Proving the ground-state spin of a seven-site cluster with eight bonds as a hopping varies

The seven sites have one orbital each, and the eight bonds are 1–2–3–4–5–6, 1–5, 1–7 and 3–6. The Hamiltonian is H = −t Σ hᵢⱼ + Σ εᵢnᵢ + U Σ nᵢ↑nᵢ↓, where hᵢⱼ = Σσ (c†ᵢσ cⱼσ + h.c.) hops along a bond. Here t = 1 and U = 8, so energies are in units of t. The site energy εᵢ is 1 on site 2, and 0 elsewhere.

Let H(λ) be this Hamiltonian with the hopping on 3–4 multiplied by λ. E(S) is the finite model's lowest energy with four electrons and total spin S. Which spin is lowest at each point of 0.2 ≤ λ ≤ 0.8?

Lower bounds are rounded down, intervals where the spin is proved are rounded inwards, and those that contain a crossing outwards. Percentages come from the printed intervals.

Values on a grid prove nothing in between, but each E is a minimum of functions linear in λ, and so is concave. It therefore lies above the chord through any two lower bounds, between their points, and below the straight line ⟨H(λ)⟩ of any one trial state, whose slope is that state's hopping energy on the scaled bonds per unit λ. The lower bounds below come from verified Cholesky factorizations (the numbers of multiplets are 196 for S = 0 and 210 for S = 1; 0.2 s in all), and the lines from the lowest state at each point, rounded upwards.

λ | E(0) ≥ | line above E(0) | E(1) ≥ | line above E(1) | other spins ≥
0.2 | −4.3346 | −4.3389 + 0.0223λ | −4.3775 | −4.3965 + 0.0957λ | −3.6560
0.4 | −4.3656 | −4.2178 − 0.3691λ | −4.3709 | −4.3577 − 0.0327λ | −3.6780
0.42 | −4.3734 | −4.1993 − 0.4143λ | −4.3717 | −4.352 − 0.0466λ | −3.6815
0.8 | −4.6280 | −3.9802 − 0.8097λ | −4.4480 | −4.1419 − 0.3825λ | −3.7833

The lines above E(0) from λ = 0.42 and 0.8 meet at λ ≈ 0.5541, at a height of −4.4289. The nearest rival chord, under E(1), is at −4.3986 there and clears both ends too, so S = 0 on that whole interval. Between λ = 0.4 and 0.42, the chord under E(0) minus the line −4.3577 − 0.0327λ above E(1) goes from 0.00518 to −0.001966, which gives S = 1 from 0.4 up to 0.414. Between λ = 0.42 and 0.4, the chord under E(1) minus the line −4.1993 − 0.4143λ above E(0) goes from 0.001606 to −0.00588, which gives S = 0 from 0.42 down to 0.4158. The points were chosen one at a time, each near the middle of a long stretch that was still open. Using every interval's chords and the lines from its two ends, they decide this much:

point added | proved | share of the range left open
0.2 and 0.8 | S = 1 on (0.2, 0.273); S = 0 on (0.541, 0.8) | 45%
0.4 | S = 1 on (0.2, 0.408); S = 0 on (0.431, 0.8) | 3.8%
0.42 | S = 1 on (0.2, 0.4146); S = 0 on (0.4158, 0.8) | 0.20%

The triplet and the singlet cross somewhere in 0.4146 ≤ λ ≤ 0.4158. At λ = 0.42 their lines' slopes are −0.0466 and −0.4143, so raising λ favours the singlet.